Traces of powers of H for an Ising–XXZ model on a triangle with a tail

Each site has a spin ½ with Pauli matrices X, Y, Z, and a string is a product of these. From symmetries and four moments of the spectrum, bound the lowest eigenvalue E₀ of
  (a) H = −3Z₁Z₂ + Z₁Z₃ + Z₂Z₃ + Z₃Z₄ + X₂X₃ + Y₂Y₃
  (b) H = −2Z₁Z₂ − Z₁Z₃ − Z₂Z₃ − 2Z₃Z₄ + 4X₁X₃ + 4Y₁Y₃
  (c) H = Z₁Z₂ + Z₁Z₃ + Z₂Z₃ + Z₃Z₄ + 2X₁X₃ + 2Y₁Y₃

Bounds are rounded outwards (lower ones down, upper ones up). Percentages come from the rounded numbers as printed.

(a) Let τ be the trace divided by 16, which picks out the constant term. Then τ(H) = 0 and τ(H²) = 9 + 1 + 1 + 1 + 1 + 1 = 14. The commuting pairs give
  2(−3Z₁Z₂)(Z₁Z₃) = −6Z₂Z₃
  2(−3Z₁Z₂)(Z₂Z₃) = −6Z₁Z₃
  2(−3Z₁Z₂)(Z₃Z₄) = −6Z₁Z₂Z₃Z₄
  2(Z₁Z₃)(Z₂Z₃) = 2Z₁Z₂
  2(Z₁Z₃)(Z₃Z₄) = 2Z₁Z₄
  2(Z₂Z₃)(Z₃Z₄) = 2Z₂Z₄
  2(Z₂Z₃)(X₂X₃) = −2Y₂Y₃
  2(Z₂Z₃)(Y₂Y₃) = −2X₂X₃
  2(X₂X₃)(Y₂Y₃) = −2Z₂Z₃
so H² = 14 − 8Z₂Z₃ − 6Z₁Z₃ − 6Z₁Z₂Z₃Z₄ + 2Z₁Z₂ + 2Z₁Z₄ + 2Z₂Z₄ − 2Y₂Y₃ − 2X₂X₃. Pairing equal strings, τ(H³) = −3·2 − 6 − 8 − 2 − 2 = −24 and τ(H⁴) = 14² + 8² + 6² + 6² + 2² + 2² + 2² + 2² + 2² = 352.

By Samuelson's inequality, a value taken by a fraction w of a list is within √(variance·(1/w − 1)) of its mean. With w = 1/16, E₀ ≥ −√(14·15) = −√210 ≥ −14.4914. But Z₁ and X₁X₂X₃X₄ commute with H and anticommute with each other, so every level is at least double. Then w = 1/8 and E₀ ≥ −7√2 ≥ −9.8995.

The same inequality holds for the spectrum of (H − 1/2)². For (H − a)², the mean is τ(H²) + a² and the variance is τ(H⁴) − τ(H²)² − 4aτ(H³) + 4a²τ(H²). Here the mean is 14 + 1/4 = 57/4 and the variance is 352 − 196 + 48 + 14 = 218. So (E₀ − 1/2)² ≤ 57/4 + √(218·7) = 57/4 + √1526, and E₀ ≥ −6.8017.

The best mixed state proportional to (H − b)² has as its energy the lower root of τ(H²)x² − τ(H³)x − τ(H²)². From 14x² + 24x − 196 = 0, E₀ ≤ −6/7 − 19√2/7 ≤ −4.6957. To do better, take these blocks side by side (unnormalized, with Z = 1 on ↑):
  5|↑↑↓⟩ − |↑↓↑⟩ on sites 1, 2 and 3, with ⟨Z₃⟩ = ⟨Z₁Z₃⟩ = −12/13, ⟨Z₁Z₂⟩ = 12/13, ⟨X₂X₃⟩ = ⟨Y₂Y₃⟩ = −5/13, ⟨Z₂Z₃⟩ = −1
  |↑⟩ on site 4, with ⟨Z₄⟩ = 1
A term's mean is the product of its parts' means in the blocks. This gives ⟨H⟩ = −3·(12/13) − 12/13 − 1 − 12/13 − 5/13 − 5/13 = −83/13 ≤ −6.3846.

Hence −6.8017 ≤ E₀ ≤ −6.3846, a gap of 6.5% of the trial energy's depth below the spectrum's mean (at 0). Numerically (uncertified) E₀ ≈ −6.3852, so the lower bound has over 99% of the slack.

(b) Here τ(H²) = 4 + 1 + 1 + 4 + 16 + 16 = 42. The commuting pairs give
  2(−2Z₁Z₂)(−Z₁Z₃) = 4Z₂Z₃
  2(−2Z₁Z₂)(−Z₂Z₃) = 4Z₁Z₃
  2(−2Z₁Z₂)(−2Z₃Z₄) = 8Z₁Z₂Z₃Z₄
  2(−Z₁Z₃)(−Z₂Z₃) = 2Z₁Z₂
  2(−Z₁Z₃)(−2Z₃Z₄) = 4Z₁Z₄
  2(−Z₁Z₃)(4X₁X₃) = 8Y₁Y₃
  2(−Z₁Z₃)(4Y₁Y₃) = 8X₁X₃
  2(−Z₂Z₃)(−2Z₃Z₄) = 4Z₂Z₄
  2(4X₁X₃)(4Y₁Y₃) = −32Z₁Z₃
so H² = 42 + 4Z₂Z₃ − 28Z₁Z₃ + 8Z₁Z₂Z₃Z₄ + 2Z₁Z₂ + 4Z₁Z₄ + 8Y₁Y₃ + 8X₁X₃ + 4Z₂Z₄. Pairing equal strings, τ(H³) = −2·2 + 28 − 4 + 4·8 + 4·8 = 84 and τ(H⁴) = 42² + 4² + 28² + 8² + 2² + 4² + 8² + 8² + 4² = 2792.

With w = 1/16, E₀ ≥ −√(42·15) = −3√70 ≥ −25.0999. But Z₂ and X₁X₂X₃X₄ commute with H and anticommute with each other, so every level is at least double. Then w = 1/8 and E₀ ≥ −7√6 ≥ −17.1465.

The same inequality holds for the spectrum of (H − 5/2)². Here the mean is 42 + 25/4 = 193/4 and the variance is 2792 − 1764 − 840 + 1050 = 1238. So (E₀ − 5/2)² ≤ 193/4 + √(1238·7) = 193/4 + √8666, and E₀ ≥ −9.3888.

From 42x² − 84x − 1764 = 0, E₀ ≤ 1 − √43 ≤ −5.5574. To do better, take these blocks side by side:
  2|↑↓↓⟩ − 3|↓↓↑⟩ on sites 1, 2 and 3, with ⟨Z₃⟩ = ⟨Z₁Z₂⟩ = 5/13, ⟨X₁X₃⟩ = ⟨Y₁Y₃⟩ = −12/13, ⟨Z₁Z₃⟩ = −1, ⟨Z₂Z₃⟩ = −5/13
  |↑⟩ on site 4, with ⟨Z₄⟩ = 1
This gives ⟨H⟩ = −2·(5/13) + 1 + 5/13 − 2·(5/13) + 4·(−12/13) + 4·(−12/13) = −98/13 ≤ −7.5384.

Hence −9.3888 ≤ E₀ ≤ −7.5384, a gap of 25% of the trial energy's depth below the spectrum's mean (at 0). Numerically E₀ ≈ −7.5440, so the lower bound has over 99% of the slack.

(c) Here τ(H²) = 1 + 1 + 1 + 1 + 4 + 4 = 12. The commuting pairs give
  2(Z₁Z₂)(Z₁Z₃) = 2Z₂Z₃
  2(Z₁Z₂)(Z₂Z₃) = 2Z₁Z₃
  2(Z₁Z₂)(Z₃Z₄) = 2Z₁Z₂Z₃Z₄
  2(Z₁Z₃)(Z₂Z₃) = 2Z₁Z₂
  2(Z₁Z₃)(Z₃Z₄) = 2Z₁Z₄
  2(Z₁Z₃)(2X₁X₃) = −4Y₁Y₃
  2(Z₁Z₃)(2Y₁Y₃) = −4X₁X₃
  2(Z₂Z₃)(Z₃Z₄) = 2Z₂Z₄
  2(2X₁X₃)(2Y₁Y₃) = −8Z₁Z₃
so H² = 12 + 2Z₂Z₃ − 6Z₁Z₃ + 2Z₁Z₂Z₃Z₄ + 2Z₁Z₂ + 2Z₁Z₄ − 4Y₁Y₃ − 4X₁X₃ + 2Z₂Z₄. Pairing equal strings, τ(H³) = 2 − 6 + 2 + 2·(−4) + 2·(−4) = −18 and τ(H⁴) = 12² + 2² + 6² + 2² + 2² + 2² + 4² + 4² + 2² = 232.

With w = 1/16, E₀ ≥ −√(12·15) = −6√5 ≥ −13.4165. Again every level is at least double. Then w = 1/8 and E₀ ≥ −2√21 ≥ −9.1652.

The same inequality holds for the spectrum of (H − 1/2)². Here the mean is 12 + 1/4 = 49/4 and the variance is 232 − 144 + 36 + 12 = 136. So (E₀ − 1/2)² ≤ 49/4 + √(136·7) = 49/4 + 2√238, and E₀ ≥ −6.0655.

From 12x² + 18x − 144 = 0, E₀ ≤ −4.2943. To do better, take these blocks side by side:
  4|↑↓↑⟩ − 3|↓↑↑⟩ on sites 1, 3 and 4, with ⟨Z₁⟩ = 7/25, ⟨Z₃⟩ = ⟨Z₃Z₄⟩ = −7/25, ⟨X₁X₃⟩ = ⟨Y₁Y₃⟩ = −24/25, ⟨Z₁Z₃⟩ = −1
  |↑⟩ on site 2, with ⟨Z₂⟩ = 1
This gives ⟨H⟩ = 7/25 − 1 − 7/25 − 7/25 + 2·(−24/25) + 2·(−24/25) = −5.12.

Hence −6.0655 ≤ E₀ ≤ −5.12, a gap of 18% of the trial energy's depth below the spectrum's mean (at 0). Numerically E₀ ≈ −5.1231, so the lower bound has over 99% of the slack.